Band minimum with Raman-type spin–orbit coupling, in a centred rectangular lattice with plane group c2mm

A spin-½ particle in the infinite plane has H = p² + 0.5 p₁σy + 0.1 σz + V, where p₁ and p₂ are the components of −i∇ along ∇x and across it (on the side of ∇y), and

V = −C₁ − 0.4 C₂
C₁ = cos x cos y
C₂ = cos 2x

The coordinates are the phases bᵢ·r of the conventional cell's reciprocal basis, so ∇² = ∂x² + 0.5∂y², with energies in units of ħ²b₁²/2m. Reciprocal vectors G = (h, j) have integer entries with h + j even, and |G|² = h² + 0.5j². Bound its least energy E₁ over all Bloch vectors.

Bounds are rounded outwards (lower ones down, upper ones up), and squared distances are rounded up. Percentages come from the printed numbers.

Term by term, V ≥ v = −(1×1 + 0.4×1) = −1.4. First bound E₀, the least energy of p² + V, whose eigenfunction is positive and so fully symmetric.

function | t = p² | mean square
f₁ = 1 | 0 | 1
f₂ = cos x cos y | 1.5 | 1/4
f₃ = cos 2y | 2 | 1/2
f₄ = cos 2x | 4 | 1/2
f₅ = cos 2x cos 2y | 6 | 1/4
f₆ = cos 3x cos y | 9.5 | 1/4

C₁f₁ = f₂
C₂f₁ = f₄
Vf₁ = −f₂ − 0.4 f₄
C₁f₂ = (1/4) f₁ + (1/4) f₃ + (1/4) f₄ + (1/4) f₅
C₂f₂ = (1/2) f₂ + (1/2) f₆
Vf₂ = −0.25 f₁ − 0.2 f₂ − 0.25 f₃ − 0.25 f₄ − 0.25 f₅ − 0.2 f₆

Orthogonal to f₁ and f₂, p² + V ≥ t + v ≥ 2 − 1.4 = 0.6. So E = −0.244 is a lower bound if the Schur complement of p² + V − E on f₁ and f₂ is nonnegative. Each other function lowers that by at most the product of its couplings over t + v − E, which leaves [[a, b], [b, c]], with
a = 0.244 − 0.08/2.844 ≥ 0.2158
c = 0.386 − 0.03125/0.844 − 0.03125/2.844 − 0.015625/4.844 − 0.01/8.344 ≥ 0.3335
|b| = |−0.25 − 0.05/2.844| ≤ 0.2676
As a > 0 and ac ≥ b², E₀ ≥ −0.244. From above, f₁ + u f₂ has energy (−0.5 u + 0.325 u²)/(1 + 0.25 u²), and u = 0.68 gives E₀ ≤ −0.170. More functions give −0.2145 ≤ E₀ ≤ −0.2144.

Without V the least energy is min [p² − √(0.25 p² + 0.01)] = −0.1025, so E₁ ≥ −1.503. Multiplying the minimizing spinor plane wave by that eigenfunction gives E₁ ≤ E₀ − 0.1025 ≤ −0.316. Completing squares, H = (p₁ + 0.25σy)² + p₂² − 0.0625 + 0.1σz + V. A gauge field, even a matrix one, can't bring the kinetic energy below that of the spinor's modulus, so this diamagnetic inequality gives E₁ ≥ E₀ − 0.0625 − 0.1 ≥ −0.377. Or give a share s of p² to the spin terms and the rest to V, and add the two parts' least energies. These rows include the best of s = 0.1, 0.2, …, 0.9:

s | spin part ≥ | lattice part ≥ | E₁ ≥
0.2 | −0.321 | −0.270 | −0.591
0.4 | −0.173 | −0.356 | −0.529
0.6 | −0.129 | −0.493 | −0.622

V's symmetries, with the spin turned to match and time reversed for each reflection, leave 1/4 of the zone, a quadrilateral with corners Γ = (0, 0), (0, 1), (3/4, 0) and (1/4, 1). Keep 86 spinor waves, and use H ≥ p² − 0.5 |p| − 1.5 on the rest, with |p| ≥ |G| − max |k|, in a Schur complement at energy 0.6, to get a lower matrix. Cut the domain into cells, and let μ be the lower matrix's least eigenvalue at k, which is at most the lowest band there. For any point c, μ − |k − c|² is concave in k, so its least value at the corners bounds the whole cell. With rounded entries, eight triangles give E₁ ≥ −0.379:

corners | μ there | c | squared distance to c | least difference
Γ, (0, 1), (1/8, 1/2) | −0.334, −0.130, −0.251 | (0, 0.3) | 0.045, 0.245, 0.036 | −0.379
Γ, (1/4, 1/4), (1/8, 1/2) | −0.334, −0.304, −0.251 | (0.08, 0.08) | 0.010, 0.044, 0.091 | −0.348
Γ, (3/8, 0), (1/4, 1/4) | −0.334, −0.306, −0.304 | (0.15, 0) | 0.023, 0.051, 0.042 | −0.357
(1/8, 1/2), (0, 1), (1/4, 1) | −0.251, −0.130, −0.179 | (0.16, 0.62) | 0.009, 0.098, 0.081 | −0.260
(1/8, 1/2), (1/2, 1/2), (1/4, 1) | −0.251, −0.238, −0.179 | (0.3, 0.55) | 0.032, 0.042, 0.104 | −0.283
(1/4, 1/4), (3/8, 0), (1/2, 1/2) | −0.304, −0.306, −0.238 | (0.35, 0.16) | 0.015, 0.014, 0.081 | −0.320
(1/4, 1/4), (1/2, 1/2), (1/8, 1/2) | −0.304, −0.238, −0.251 | (0.29, 0.29) | 0.003, 0.067, 0.050 | −0.307
(3/8, 0), (3/4, 0), (1/2, 1/2) | −0.306, −0.179, −0.238 | (0.41, 0.13) | 0.010, 0.125, 0.077 | −0.316

Ritz's value at Γ gives E₁ ≤ −0.333760. The slack is the distance to the best upper bound, as a share of E₀ − E₁ ≈ 0.119. Now bisect the worst cell repeatedly, each half keeping its parent's bound if that is better. Here the corner values and distances aren't rounded.

method | E₁ ≥ | slack | time
diamagnetic | −0.377 | 36% | –
sharing, s = 0.4 | −0.529 | 164% | –
two triangles | −0.445 | 93% | 17 ms
eight triangles | −0.378 | 37% | 0.1 s
30 triangles | −0.33402 | 0.22% | 0.3 s
120 triangles | −0.333761 | 0.00084% | 1.4 s

So −0.333761 ≤ E₁ ≤ −0.333760. The spin terms gain between 1.16 and 1.17 times what they do without V. At other couplings:

spin–orbit terms times | E₀ − E₁ | without V | a near-best k
0.5 | [0.104, 0.105] | 0.100 | (0, 0)
1 | [0.119, 0.120] | 0.103 | (0, 0)
1.5 | [0.170, 0.171] | 0.158 | (0.33, 0)